Bounding an observable with 2-RDM conditions: one C–C σ bond and two C–H σ bonds of ethanethiol with its C1–C2 bond stretched to 1.75 Å

Ethanethiol (C₂H₆S, SMILES CCS, with its heavy atoms numbered from the left), with its C1–C2 bond stretched from 1.52 to 1.75 Å. Bond lengths in Å: C1–H4, C1–H5 1.09. We keep 6 electrons in 6 localized RHF/cc-pVDZ orbitals, and freeze the other 28. Filled in the mean field: 1 = σ(C1–H4), 2 = σ(C1–H5), 3 = σ(C1–C2). Empty: 4 = σ*(C1–C2), 5 = σ*(C1–H5), 6 = σ*(C1–H4).

H = Σ h_pq E_pq + ½ Σ (pq|rs)(E_pq E_rs − δ_qr E_ps), where E_pq = a_p†a_q + b_p†b_q, and a and b annihilate up and down electrons. Our bounds are for this finite model, defined by these rounded integrals, with h_pq = h_qp, (pq|rs) = (qp|rs) = (rs|pq) and all others zero. Repulsion integrals under 15 were replaced by their mean field. All energies are in millihartree.
h11 = −2899, h22 = −2898, h33 = −2691, h44 = −2120, h55 = −2047, h66 = −2043, h12 = −150, h13 = −109, h14 = −56, h15 = −58, h16 = −330, h23 = −106, h24 = −57, h25 = −331, h26 = −58, h34 = −373, h35 = −21, h36 = −51, h45 = 42, h46 = 39, h56 = 34
(11|11) = 697, (11|22) = 406, (11|33) = 378, (11|44) = 397, (11|55) = 417, (11|66) = 633, (22|22) = 695, (22|33) = 377, (22|44) = 397, (22|55) = 632, (22|66) = 415, (33|33) = 614, (33|44) = 570, (33|55) = 382, (33|66) = 382, (44|44) = 577, (44|55) = 404, (44|66) = 403, (55|55) = 628, (55|66) = 426, (66|66) = 628
(12|12) = 16, (13|13) = 15, (14|14) = 20, (15|15) = 20, (16|16) = 152, (23|23) = 15, (24|24) = 20, (25|25) = 152, (26|26) = 20, (34|34) = 153, (35|35) = 16, (36|36) = 15, (45|45) = 21, (46|46) = 21, (56|56) = 21
(11|12) = 20, (11|25) = 93, (11|26) = 29, (11|34) = 102, (11|35) = −15, (11|36) = 26, (11|45) = −26, (22|12) = 20, (22|15) = 29, (22|16) = 93, (22|34) = 101, (22|35) = 25, (22|46) = −26, (33|13) = 22, (33|14) = 28, (33|16) = 80, (33|23) = 20, (33|24) = 28, (33|25) = 80, (33|56) = −21, (44|13) = 16, (44|14) = 21, (44|16) = 92, (44|23) = 15, (44|24) = 22, (44|25) = 92, (44|56) = −17, (55|15) = 21, (55|16) = 100, (55|34) = 107, (55|35) = 17, (55|46) = −20, (66|25) = 99, (66|26) = 21, (66|34) = 106, (66|36) = 18, (66|45) = −19
(12|15) = 16, (12|26) = 16, (13|14) = 16, (14|46) = 17, (15|56) = 18, (16|25) = 40, (16|34) = 40, (23|24) = 16, (24|45) = 17, (25|34) = 41, (26|56) = 18, (35|45) = 16, (36|46) = 16

We want two-sided bounds on A = E61², twice the amplitude for moving a pair from σ(C1–H4) to σ*(C1–H4), in the lowest singlet. Which conditions matter for it? The variational 2-RDM (two-electron reduced density matrix) lower bound, or bootstrap, is a semidefinite program. Its unknowns are the one- and two-body moments (expectation values), and it minimizes ⟨H⟩ under conditions that the true state meets. The moments that it finds, the minimizer, need not be those of any state. They can be taken real, and averaged over spin rotations. We start with the sum rules ⟨N⟩ = 6, ⟨E_pq N⟩ = 6⟨E_pq⟩ and ⟨S²⟩ = 0, and with ⟨O†O⟩ ≥ 0 for every O that removes two electrons (the P condition), adds two (Q) or moves one (G). To bound A, we minimize ⟨A⟩ or ⟨−A⟩ instead, with the ceiling ⟨H⟩ ≤ −10471.22, which is just above the energy of multireference CISD (up to two electrons moved from 222000 or 220200). We build several such CI states with the help of the exact eigenvector, and pick one with a small error. At each step we try further conditions, going on to larger ones, up to a limit, if none gains much. We shortlist them by their results, and from that list keep the cheapest that narrows the range at least three quarters as much as the best. Tables also give the gain in the energy bound.

For orbital 1, say, α1 = a1†a1, β1 = b1†b1, α1′ = 1 − α1, n1 = E11, m1 = 2 − n1, S1 is its spin, and z1, s1 and d1 project on zero, single and double occupation. A configuration lists the number of electrons in each orbital. We compare with a trial state, here the lowest singlet eigenvector, at −10471.635. Its main configurations, with their weights rounded down, are 222000 96.7%, 220200 1.3%, 022002 0.73%, 202020 0.73%, 211110 0.12%, 121101 0.11%. Numbers are computed in floating point unless they are called proved. Proved bounds are rounded outwards. Unproved energies and gains can be off by 1 in their last digit, as we round them so that they add up. Working uses the printed numbers, an expectation value given without working uses the unrounded moments, and a 0 may be a small number rounded.

The trial state has ⟨A⟩ = −0.1735. Adding λA to H, made Hermitian, would change its energy by λ⟨A⟩ − ½χλ² to second order, with χ = 1.15 per hartree. So actual states with a small extra energy g can shift ⟨A⟩ by about √(2χg). P, Q and G bound the energy by −10473.873, which is g = 2.653 below the ceiling, and that suggests a range of ±0.0781. Diagonalizing H + λA for all λ shows that actual singlet states within that g shift it by −0.0775 and +0.0786 at most.

Step 1. The range is −0.2559 to −0.0998, a width of 0.1561. We always look at the end that is further from the trial state's value. Here that is the lower end, the minimizer of ⟨A⟩. We show a few of the moments, rounded, in units of 10⁻⁴. We mostly pick ones that differ a lot from the trial state's, or that A or a test below depends on.
moment | meaning | trial state | minimizer
d4 | σ*(C1–C2) doubly occupied | 141 | 151
m1 | holes in σ(C1–H4) | 180 | 367
n6 | electrons in σ*(C1–H4) | 178 | 367
m2m3 | holes in σ(C1–H5) times holes in σ(C1–C2) | 20 | 118
m3n4 | holes in σ(C1–C2) times electrons in σ*(C1–C2) | 578 | 611
m3n6 | holes in σ(C1–C2) times electrons in σ*(C1–H4) | 20 | 148
E61² | a pair from σ(C1–H4) to σ*(C1–H4) | −1735 | −2559
Against the trial state, the minimizer changes the terms of H that move no electrons by +17.82. Among the others, it saves most on moving a pair from σ(C1–H4) to σ*(C1–H4) (−12.52).
With K = n4 + n5 + n6 electrons excited, ⟨K(K − 1)⟩/⟨K⟩ would be 1 for double excitations alone. It is 1.05 in the trial state and 1.80 in the minimizer, whose excitations come in larger bunches.

To find the numbered tests, we scan thousands of simple inequalities at the minimizer, and pick a few that it breaks, favouring short ones with a large estimated gain.

(1) An odd number of electrons in σ(C1–C2), σ*(C1–C2) and σ*(C1–H4) leaves a net spin. With Y = m3 − n4 − n6 + 1 and T = S3 + S4 − S6, Y + 2Tz is odd, so its square is at least 1, and averaging over rotations gives 3Y² + 4T² ≥ 3.
⟨Y²⟩ = ⟨1 + 3 m3 − n4 − n6 + 2 z3 + 2 d4 + 2 d6 − 2 m3n4 − 2 m3n6 + 2 n4n6⟩ = 10000 + 3(317) − 319 − 367 + 2(148) + 2(151) + 2(176) − 2(611) − 2(148) + 2(126) = 9949
⟨T²⟩ = ⟨¾ s3 + ¾ s4 + ¾ s6 + 2 S3·S4 − 2 S3·S6 − 2 S4·S6⟩ = ¾(22) + ¾(18) + ¾(16) + 2(−14) − 2(−7) − 2(7) = 14
⟨3Y² + 4T² − 3⟩ = 3(9949) + 4(14) − 30000 = −97, which is impossible. The trial state gives 13.8.

Erdahl's T2 condition is ⟨O†O + OO†⟩ ≥ 0 for any sum O of products of a creator followed by two annihilators. The three-body terms cancel. T2′ extends T2 by letting each of its two squares add its own single annihilators, on any of the same orbitals, to O.
(2) This tests the amplitude for moving a pair from σ(C1–H5) to σ(C1–C2) with the T2′ operators u = E32a5, v = E23a5 and w = m1a2, writing (u,v) for ⟨u†v + vu†⟩.
(u,u) = ⟨m2 − ½ m2m3 − ½ m2n5 + ½ m3n5 − 2 S2·S3⟩ = 195 − ½(118) − ½(364) + ½(124) − 2(7) = 2
(v,v) = ⟨m3 − ½ m2m3 + ½ m2n5 − ½ m3n5 − 2 S2·S3⟩ = 317 − ½(118) + ½(364) − ½(124) − 2(7) = 364
(w,w) = ⟨m1 + 2 z1⟩ = 367 + 2(175) = 717
(u,v) = ⟨E32²⟩ = 92
(u,w) = ⟨−½ E53m1⟩ = −½(−178) = 89
(v,w) = 0
For O = 8u − 2v − w, (O,O) = 64(2) + 4(364) + 717 − 32(92) − 16(89) + 4(0) = −2067, which is impossible. The trial state gives 2244.

(3) W = S3·S4 − S4·S5 vanishes unless σ*(C1–C2) has an unpaired electron. If only orbital 3 has one too, W ≥ −¾, and if only 5 has, W ≥ −¼. If both have, W is 0 in the quartet and ±½√3 in the doublets. So, rounding down, W ≥ −⅞ s4.
⟨⅞ s4 + S3·S4 − S4·S5⟩ = ⅞(18) + (−14) − 7 = −5.25, which is impossible. The trial state gives 3.1.

T1 is like T2, but for products of three annihilators. Braces limit O to some orbitals. Three sets in braces give the orbitals for each of O's three factors. Doublet or quartet limits O to that spin. We can ask that a few orbitals have a positive reduced density matrix, with only the electron numbers and spins that the other orbitals can complete. Its higher moments are new unknowns, shared with any other condition on those orbitals. The Brillouin conditions are ⟨[H, E_pq]⟩ = 0, which holds in any eigenstate. The stability condition is ⟨[O†, [H, O]]⟩ ≥ 0 for every combination O of the E_pq, which keeps N and S and so can't lower the energy.
A condition's cost is its number of Lagrange multipliers: one for an equation or inequality, and r(r + 1)/2 for each spin block with r rows, which makes 2034 for P, Q and G.
To search for good orbitals for a type of condition, we estimate the gains of many choices for the end that we look at, solve with up to three of the most promising, and list the best for that end. Other candidates may just take the orbitals of a numbered test. In all we solve with 17 conditions, and list 10.
condition | cost | energy gain | least ⟨A⟩ | greatest ⟨A⟩ | width
(3) alone | 1 | 0.004 | −0.2557 | −0.0999 | 0.1558
(1) alone | 1 | 0.002 | −0.2557 | −0.0998 | 0.1559
(2) with any coefficients | 6 | 0.024 | −0.2552 | −0.1001 | 0.1551
Brillouin conditions | 15 | 0.000 | −0.2554 | −0.0999 | 0.1555
density matrix of {3,4,5} | 105 | 0.301 | −0.2506 | −0.1040 | 0.1466
doublet T1 on {4}{1,2,3,6}{1,2,3,6} | 136 | 0.445 | −0.2487 | −0.1064 | 0.1423
quartet T2 on {2,3,4,5} | 300 | 0.465 | −0.2479 | −0.1069 | 0.1410
T2 on {3,5,6}†{1,2}{5,6} | 378 | 0.252 | −0.2506 | −0.1022 | 0.1484
quartet T2 on {1,2,3,4,6}†{2,4,5}{3,4,5} | 465 | 0.531 | −0.2454 | −0.1067 | 0.1387
stability condition | 666 | 0.000 | −0.2559 | −0.0998 | 0.1561
The Brillouin conditions close 0% of the energy gap, and under 1% of the range. We keep doublet T1 on {4}{1,2,3,6}{1,2,3,6}.

Step 2. We look at the lower end, the minimizer of ⟨A⟩.
moment | meaning | trial state | minimizer
m1 | holes in σ(C1–H4) | 180 | 348
n6 | electrons in σ*(C1–H4) | 178 | 346
z3 | σ(C1–C2) empty | 138 | 147
E61² | a pair from σ(C1–H4) to σ*(C1–H4) | −1735 | −2487
E53m1 | an electron from σ(C1–C2) to σ*(C1–H5), times holes in σ(C1–H4) | −3 | −171
⟨K(K − 1)⟩/⟨K⟩ is 1.81, against 1.05 in the trial state.

(4) This tests the amplitude for moving an electron from σ(C1–C2) to σ*(C1–H5) with the T2′ operators u = E32a5, v = E35a2 and w = m1a2.
(u,u) = ⟨m2 − ½ m2m3 − ½ m2n5 + ½ m3n5 − 2 S2·S3⟩ = 5
(v,v) = ⟨m2 − ½ m2m3 − ½ m2n5 + ½ m3n5 − 2 S3·S5⟩ = 31
(w,w) = ⟨m1 + 2 z1⟩ = 677
(u,v) = ⟨−½ m2 + ¼ m2m3 + ¼ m2n5 − ¼ m3n5 + S2·S3 − S2·S5 + S3·S5⟩ = 5
(u,w) = ⟨−½ E53m1⟩ = 85
(v,w) = ⟨E53m1⟩ = −171
For O = 3u − 3v − w, (O,O) = 9(5) + 9(31) + 677 − 18(5) − 6(85) + 6(−171) = −625, which is impossible. The trial state gives 489.

(5) W = 5 S3·S4 − 3 S2·S3 vanishes unless σ(C1–C2) has an unpaired electron. If only orbital 4 has one too, W ≥ −15/4, and if only 2 has, W ≥ −¾. If both have, W is ½ in the quartet and −4 or 3 in the doublets. So W ≥ −4 s3.
⟨4 s3 + 5 S3·S4 − 3 S2·S3⟩ = 4(22) + 5(−17) − 3(7) = −18, which is impossible. The trial state gives 18.2.

A triangle inequality says that the probabilities of an occupation pattern on three spin orbitals and of its opposite have a nonnegative sum.
We solve with 18 conditions, and list 10.
condition | cost | energy gain | least ⟨A⟩ | greatest ⟨A⟩ | width
(4) with any coefficients | 6 | 0.012 | −0.2478 | −0.1064 | 0.1414
Brillouin conditions | 15 | 0.004 | −0.2484 | −0.1065 | 0.1419
density matrix of {2,3,4} | 105 | 0.119 | −0.2460 | −0.1083 | 0.1377
(5) for every choice of orbitals | 120 | 0.006 | −0.2486 | −0.1064 | 0.1422
T2′ on {1,3}†{2}{1,5} | 146 | 0.029 | −0.2471 | −0.1064 | 0.1407
doublet T1 on {2,3,5,6} | 210 | 0.299 | −0.2433 | −0.1105 | 0.1328
T1 on {1,2,5,6} | 220 | 0.445 | −0.2406 | −0.1134 | 0.1272
all triangle inequalities | 440 | 0.013 | −0.2486 | −0.1066 | 0.1420
quartet T2 on {1,3,5,6}†{1,2,6}{2,3,5,6} | 666 | 0.607 | −0.2359 | −0.1147 | 0.1212
T1 on {1,2,6}{3,5,6}{1,2,3,5} | 721 | 0.725 | −0.2340 | −0.1176 | 0.1164
We keep quartet T2 on {1,3,5,6}†{1,2,6}{2,3,5,6}.

Step 3. We look at the lower end, the minimizer of ⟨A⟩.
moment | meaning | trial state | minimizer
m1 | holes in σ(C1–H4) | 180 | 315
n6 | electrons in σ*(C1–H4) | 178 | 312
m3n4 | holes in σ(C1–C2) times electrons in σ*(C1–C2) | 578 | 605
E54² | a pair from σ*(C1–C2) to σ*(C1–H5) | 32 | 61
E61² | a pair from σ(C1–H4) to σ*(C1–H4) | −1735 | −2359
⟨K(K − 1)⟩/⟨K⟩ is 1.53, against 1.05 in the trial state.

(6) This tests the amplitude for moving a pair from σ*(C1–C2) to σ*(C1–H5) with the T1 operators u = a3a4b4, v = a3a5b5 and w = a3a6b6.
(u,u) = ⟨α3α4β4 + α3′α4′β4′⟩ = ⟨½ m3 + d4 − ½ m3n4⟩ = ½(317) + 146 − ½(605) = 2
(v,v) = ⟨α3α5β5 + α3′α5′β5′⟩ = ⟨½ m3 + d5 − ½ m3n5⟩ = ½(317) + 82 − ½(92) = 194.5
(w,w) = ⟨α3α6β6 + α3′α6′β6′⟩ = ⟨½ m3 + d6 − ½ m3n6⟩ = ½(317) + 146 − ½(107) = 251
(u,v) = ⟨a5†b5†b4a4⟩ = ⟨½ E54²⟩ = ½(61) = 30.5
(u,w) = ⟨a6†b6†b4a4⟩ = ⟨½ E64²⟩ = ½(60) = 30
(v,w) = ⟨a6†b6†b5a5⟩ = ⟨½ E65²⟩ = ½(51) = 25.5
For O = 10u − v − w, (O,O) = 100(2) + 194.5 + 251 − 20(30.5) − 20(30) + 2(25.5) = −513.5, which is impossible. The trial state gives 194.

We solve with 16 conditions, and list 10.
condition | cost | energy gain | least ⟨A⟩ | greatest ⟨A⟩ | width
(6) with any coefficients | 6 | 0.090 | −0.2343 | −0.1162 | 0.1181
Brillouin conditions | 15 | 0.012 | −0.2353 | −0.1150 | 0.1203
T1 on {3}{4,5,6}{4,5,6} | 51 | 0.105 | −0.2339 | −0.1164 | 0.1175
quartet T1 | 210 | 0.092 | −0.2338 | −0.1163 | 0.1175
T2′ on {2,3,4} | 606 | 0.062 | −0.2349 | −0.1160 | 0.1189
stability condition | 666 | 0.000 | −0.2359 | −0.1147 | 0.1212
density matrix of {2,3,4,5} | 860 | 0.279 | −0.2302 | −0.1205 | 0.1097
T1 on {1,2,3,4,5} | 875 | 0.366 | −0.2285 | −0.1222 | 0.1063
T2′ on {1,2,3,4,6}†{1,3}{3,4,6} | 2470 | 0.215 | −0.2316 | −0.1186 | 0.1130
all of T1 | 2695 | 0.779 | −0.2184 | −0.1313 | 0.0871
We keep all of T1.

Step 4. We look at the lower end, the minimizer of ⟨A⟩.
moment | meaning | trial state | minimizer
m1 | holes in σ(C1–H4) | 180 | 270
n6 | electrons in σ*(C1–H4) | 178 | 269
m1n6 | holes in σ(C1–H4) times electrons in σ*(C1–H4) | 328 | 510
E61² | a pair from σ(C1–H4) to σ*(C1–H4) | −1735 | −2184
E52E43 | electrons from σ(C1–H5) to σ*(C1–H5) and from σ(C1–C2) to σ*(C1–C2) | −706 | −739

We solve with 19 conditions, and list 9.
condition | cost | energy gain | least ⟨A⟩ | greatest ⟨A⟩ | width
Brillouin conditions | 15 | 0.000 | −0.2181 | −0.1314 | 0.0867
quartet T2 on {2,3,5}†{1,3,5,6}{2,3,5,6} | 465 | 0.022 | −0.2177 | −0.1317 | 0.0860
T2′ on {2,3,4} | 606 | 0.000 | −0.2184 | −0.1313 | 0.0871
density matrix of {1,2,3,5} | 860 | 0.069 | −0.2160 | −0.1326 | 0.0834
doublet T2 on {4,5,6}†{1,2,3}{4,5,6} | 1485 | 0.017 | −0.2174 | −0.1315 | 0.0859
T2′ on {1,2,3,5} | 2928 | 0.030 | −0.2173 | −0.1318 | 0.0855
T2′ on {2,3,4,5,6}†{1,2,6}{1,5,6} | 3868 | 0.024 | −0.2176 | −0.1317 | 0.0859
quartet T2 | 4095 | 0.058 | −0.2166 | −0.1326 | 0.0840
T2′ on {2,3,4,5,6}†{1,2,3}{1,2,3,6} | 4293 | 0.134 | −0.2133 | −0.1341 | 0.0792
We keep T2′ on {2,3,4,5,6}†{1,2,3}{1,2,3,6}.

For comparison, we add whole conditions to P, Q and G in place of ours.
condition | cost | energy gap | width | width with the Brillouin conditions too
all of T1 | 2695 | 0.408 | 0.0872 | 0.0868
all of T2′ | 30201 | 0.037 | 0.0644 | 0.0641

For the conditions that we kept, the Lagrange multipliers write A and −A as constants plus terms with nonnegative expectation values (sum-of-squares certificates, too long to print). Rounding them and the trial state, checking in exact arithmetic and rounding the result outwards proves −0.2133 ≤ ⟨A⟩ ≤ −0.1341.